Proving Temple's hypothesis for ¹A₁, ³B₂ and ¹B₂ in Li₂⁴⁺ beside a charge −1/2 (isosceles triangle with apex angle 90°, R = 0.6 bohr)

Two electrons move in the continuum around fixed point charges: Li(1) and Li(2) are each a distance R from X, at an angle of 90°, where R = 0.6. In atomic units Ĥ = h₁ + h₂ + 1/r₁₂, with h = −∇²/2 − 3/r_Li(1) + (1/2)/r_X − 3/r_Li(2). Energies omit the Coulomb energy among the centres, −2·(3/2)/0.6 + 9/0.8485 ≈ 5.607. The point group is C2v, with Li(1) at (0, 0.42, −0.03), X at (0, 0, 0.39) and Li(2) at (0, −0.42, −0.03). In each of the sectors ¹A₁ (totally symmetric), ³B₂ (transforming like y) and ¹B₂, the levels are E₀ ≤ E₁ ≤ …, with each multiplet counted once. How much repulsion must a bound on E₁ keep for Temple's inequality to bound E₀?

Bounds are rounded outwards (lower ones and ρ down, upper ones up). Gaps and widths come from the printed numbers, and the gaps are rounded up.

For a normalized ψ of K symmetrized correlated Gaussians, λ = ⟨Ĥ⟩ is an upper bound and r = (Ĥ − λ)ψ is the residual. If λ < ρ ≤ E₁, then (Ĥ − E₀)(Ĥ − ρ) ≥ 0, which gives Temple's E₀ ≥ λ − ‖r‖²/(ρ − λ). Even with half its kinetic energy, h is certified to stay above −12.6. So with T the electrons' kinetic energy and any s > 0, Ĥ + c ≥ (T + s)/2 for c = 25.2 + s/2. Dividing the product by Ĥ + c discounts the residual's short wavelengths, and gives the weighted bound E₀ ≥ λ − μ(ρ + c)/(ρ − λ) for a certified μ ≥ 2⟨r|(T + s)⁻¹|r⟩. Both norms are rounded up far enough to cover the rounding of λ.

The states of h below −1.22 are counted by the eigenvalues above 1 of its Birman–Schwinger kernel. Expanding that in 1518 Sturmians, with a bound on the rest, shows that eigenvalue number 15 is at most 0.937, so there are only 14: 7×a₁ + 3×b₂ + 3×b₁ + a₂. Gaussian orbitals |i⟩ approximate those, and 2×b₂ + 3×a₁ + a₂ + b₁ more, marked °, allow for correlation. Bounds on their residuals prove h ≥ Σ eᵢ|i⟩⟨i| − 1.22(1 − P), where P projects on all 21. These are the main ones used below, with their radius about the centre of |charge|, their mean inverse distance from each kind of centre (which shows where they sit) and their e:

orbital | √⟨r²⟩ | ⟨1/r_Li(1)⟩ | ⟨1/r_X⟩ | e
1a₁ | 0.605 | 2.23 | 1.68 | −8.008
1b₂ | 0.774 | 2.14 | 1.35 | −5.558
2a₁ | 1.25 | 0.98 | 1.08 | −3.064
3a₁ | 1.7 | 0.81 | 0.76 | −2.637
2b₂ | 2.1 | 0.72 | 0.59 | −1.996
3b₂ | 2.0 | 0.64 | 0.63 | −1.726
6a₁ | 2.8 | 0.49 | 0.52 | −1.465
4b₂° | 1.4 | 2.09 | 1.14 | −0.571
8a₁° | 1.3 | 1.71 | 1.33 | −0.506
9a₁° | 1.8 | 1.22 | 1.23 | −0.252

Without repulsion a configuration has its bare energy, the sum of its e. A state with an electron outside P is only known to lie above −8.008 − 1.22 = −9.228, a ceiling on every bound from these orbitals. Bazley's projection restores part of the repulsion: by Cauchy–Schwarz, 1/r₁₂ is at least the operator that is (Q r₁₂ Q)⁻¹ on a set Q of configurations and 0 elsewhere, so that replacement lowers every level. A bound is set either by an eigenvalue of the matrix inside Q or by something left outside. Q starts from the lowest two configurations. Each later step adds the lowest one outside if that holds the bound down, and otherwise the one that gains most at that step. The first few give a certificate: with their bare energies D on a diagonal and a rounded matrix M ≥ Q r₁₂ Q, completing squares in D + M⁻¹ − x leaves as many negative ones as there are eigenvalues below x. That is done with the exact M⁻¹ and shown rounded, without terms under 0.0005, and rounding M and x can leave it a little below the table's row for the same configurations. The conclusions use each table's last row, and not these short certificates. Each table also shows how far below λ the two bounds on E₀ fall with that ρ, rounded up.

¹A₁ has 10·11/2 (a₁⊗a₁) + 5·6/2 (b₂⊗b₂) + 4·5/2 (b₁⊗b₁) + 2·3/2 (a₂⊗a₂) = 83 configurations. With K = 256 (46 s), λ = −14.41626531, ‖r‖² = 0.372, s = 5, c = 27.7 and μ = 2.08×10⁻⁶.

added to Q | its bare energy | ρ set by | ρ | ρ − λ | Temple gap | weighted gap
nothing |  | (1b₂)² | −11.116 | 3.30026531 | 0.113 | 0.00001046
(1a₁)² | −8.008 − 8.008 = −16.016 | (1b₂)² | −11.116 | 3.30026531 | 0.113 | 0.00001046
(1b₂)² | −5.558 − 5.558 = −11.116 | 1a₁ 2a₁ | −11.072 | 3.34426531 | 0.112 | 0.00001035
1a₁ 2a₁ | −8.008 − 3.064 = −11.072 | 1a₁ 3a₁ | −10.645 | 3.77126531 | 0.0987 | 0.00000941
1a₁ 3a₁ | −8.008 − 2.637 = −10.645 | Q's matrix | −10.251 | 4.16526531 | 0.0894 | 0.00000872
1a₁ 6a₁ | −8.008 − 1.465 = −9.473 | Q's matrix | −10.226 | 4.19026531 | 0.0888 | 0.00000868
1a₁ 9a₁° | −8.008 − 0.252 = −8.260 | Q's matrix | −10.186 | 4.23026531 | 0.0880 | 0.00000862
all 83 |  | Q's matrix | −10.154 | 4.26226531 | 0.0873 | 0.00000857

Dropping the repulsion already gives ρ > λ. For the first three, with x = −10.252:

rows of M | rows of M⁻¹, to four decimals | diagonal of D + M⁻¹ − x
0.775  −0.204  −0.014 | 1.3658  0.2853  0.0178 | −4.3982
−0.204  0.977  −0.009 | 0.2853  1.0832  0.0113 | 0.2192
−0.014  −0.009  1.218 | 0.0178  0.0113  0.8213 | 0.0013

The quadratic form is about −4.398(v₁ − 0.065v₂ − 0.004v₃)² + 0.238(v₂ + 0.052v₃)² + 0.0007v₃². Outside Q nothing is below 1a₁ 3a₁ at −10.645, so E₁ ≥ −10.645.

³B₂ has 10·5 (a₁⊗b₂) + 4·2 (b₁⊗a₂) = 58 configurations. With K = 256 (43 s), λ = −12.5410297, ‖r‖² = 0.425, s = 5, c = 27.7 and μ = 2.88×10⁻⁶.

added to Q | its bare energy | ρ set by | ρ | ρ − λ | Temple gap | weighted gap
nothing |  | 1a₁ 2b₂ | −10.004 | 2.5370297 | 0.168 | 0.0000201
1a₁ 1b₂ | −8.008 − 5.558 = −13.566 | 1a₁ 2b₂ | −10.004 | 2.5370297 | 0.168 | 0.0000201
1a₁ 2b₂ | −8.008 − 1.996 = −10.004 | 1a₁ 3b₂ | −9.734 | 2.8070297 | 0.152 | 0.0000185
1a₁ 3b₂ | −8.008 − 1.726 = −9.734 | Q's matrix | −9.507 | 3.0340297 | 0.141 | 0.0000173
1a₁ 4b₂° | −8.008 − 0.571 = −8.579 | Q's matrix | −9.478 | 3.0630297 | 0.139 | 0.0000172
1b₂ 8a₁° | −5.558 − 0.506 = −6.064 | Q's matrix | −9.474 | 3.0670297 | 0.139 | 0.0000172
1b₂ 3a₁ | −5.558 − 2.637 = −8.195 | Q's matrix | −9.471 | 3.0700297 | 0.139 | 0.0000172
all 58 |  | Q's matrix | −9.464 | 3.0770297 | 0.139 | 0.0000171

Dropping the repulsion already gives ρ > λ. For the first three, with x = −9.508:

rows of M | rows of M⁻¹, to four decimals | diagonal of D + M⁻¹ − x
1.092  −0.159  0.010 | 0.9263  0.0721  −0.0039 | −3.1317
−0.159  2.042  −0.025 | 0.0721  0.4954  0.0060 | −0.0006
0.010  −0.025  1.934 | −0.0039  0.0060  0.5172 | 0.2912

The quadratic form is about −3.132(v₁ − 0.023v₂ + 0.001v₃)² + 0.291(v₃ + 0.020v₂)² + 0.0009v₂². Outside Q nothing is below the ceiling at −9.228, so E₁ ≥ −9.508, against the table's −9.507.

¹B₂ has 10·5 (a₁⊗b₂) + 4·2 (b₁⊗a₂) = 58 configurations. With K = 256 (43 s), λ = −11.7135363, ‖r‖² = 0.357, s = 5, c = 27.7 and μ = 3.80×10⁻⁶.

added to Q | its bare energy | ρ set by | ρ | ρ − λ | Temple gap | weighted gap
nothing |  | 1a₁ 2b₂ | −10.004 | 1.7095363 | 0.209 | 0.0000394
1a₁ 1b₂ | −8.008 − 5.558 = −13.566 | 1a₁ 2b₂ | −10.004 | 1.7095363 | 0.209 | 0.0000394
1a₁ 2b₂ | −8.008 − 1.996 = −10.004 | 1a₁ 3b₂ | −9.734 | 1.9795363 | 0.181 | 0.0000345
1a₁ 3b₂ | −8.008 − 1.726 = −9.734 | Q's matrix | −9.490 | 2.2235363 | 0.161 | 0.0000312
1a₁ 4b₂° | −8.008 − 0.571 = −8.579 | Q's matrix | −9.450 | 2.2635363 | 0.158 | 0.0000307
1b₂ 3a₁ | −5.558 − 2.637 = −8.195 | Q's matrix | −9.439 | 2.2745363 | 0.157 | 0.0000306
1b₂ 8a₁° | −5.558 − 0.506 = −6.064 | Q's matrix | −9.436 | 2.2775363 | 0.157 | 0.0000305
all 58 |  | Q's matrix | −9.422 | 2.2915363 | 0.156 | 0.0000304

Dropping the repulsion already gives ρ > λ. For the first three, with x = −9.491:

rows of M | rows of M⁻¹, to four decimals | diagonal of D + M⁻¹ − x
0.684  −0.196  0.013 | 1.5037  0.1449  −0.0083 | −2.5713
−0.196  2.032  −0.025 | 0.1449  0.5062  0.0056 | −0.0068
0.013  −0.025  1.928 | −0.0083  0.0056  0.5188 | 0.2758

The quadratic form is about −2.571(v₁ − 0.056v₂ + 0.003v₃)² + 0.276(v₃ + 0.019v₂)² + 0.0012v₂². Outside Q nothing is below the ceiling at −9.228, so E₁ ≥ −9.491, against the table's −9.490.

Below, E₀ is enclosed by λ and the smallest gap. Separate Ritz calculations bound E₁ from above. The width of E₀'s enclosure is given relative to the ionization energy (the ion's ground energy, from a separate trial function, less this level's upper bound: −8.007 + 14.416 = 6.409 for ¹A₁, −8.007 + 12.541 = 4.534 for ³B₂, −8.007 + 11.713 = 3.706 for ¹B₂).

sector | leading configurations of E₀ → E₁ (uncertified) | E₀ | width | E₁ | E₁ − E₀
¹A₁ | (1a₁)² (98%) → 1a₁ 2a₁ (94%) | [−14.41627388, −14.41626531] | 0.00013% | [−10.154, −10.108] | [4.262, 4.309]
³B₂ | 1a₁ 1b₂ (over 99%) → 1a₁ 2b₂ (over 99%) | [−12.5410468, −12.5410297] | 0.00038% | [−9.464, −9.425] | [3.077, 3.117]
¹B₂ | 1a₁ 1b₂ (97%) → 1a₁ 2b₂ (97%) | [−11.7135667, −11.7135363] | 0.00082% | [−9.422, −9.341] | [2.291, 2.373]

The second Ritz value of ψ's Gaussians, −9.944 in ¹A₁ and −9.374 in ³B₂, is above E₁ and would be a false ρ. The lowest triplet is ³B₂, as the same methods give ³B₁ ≥ −10.313, ³A₁ ≥ −10.250 and at least −9.228 in every other sector.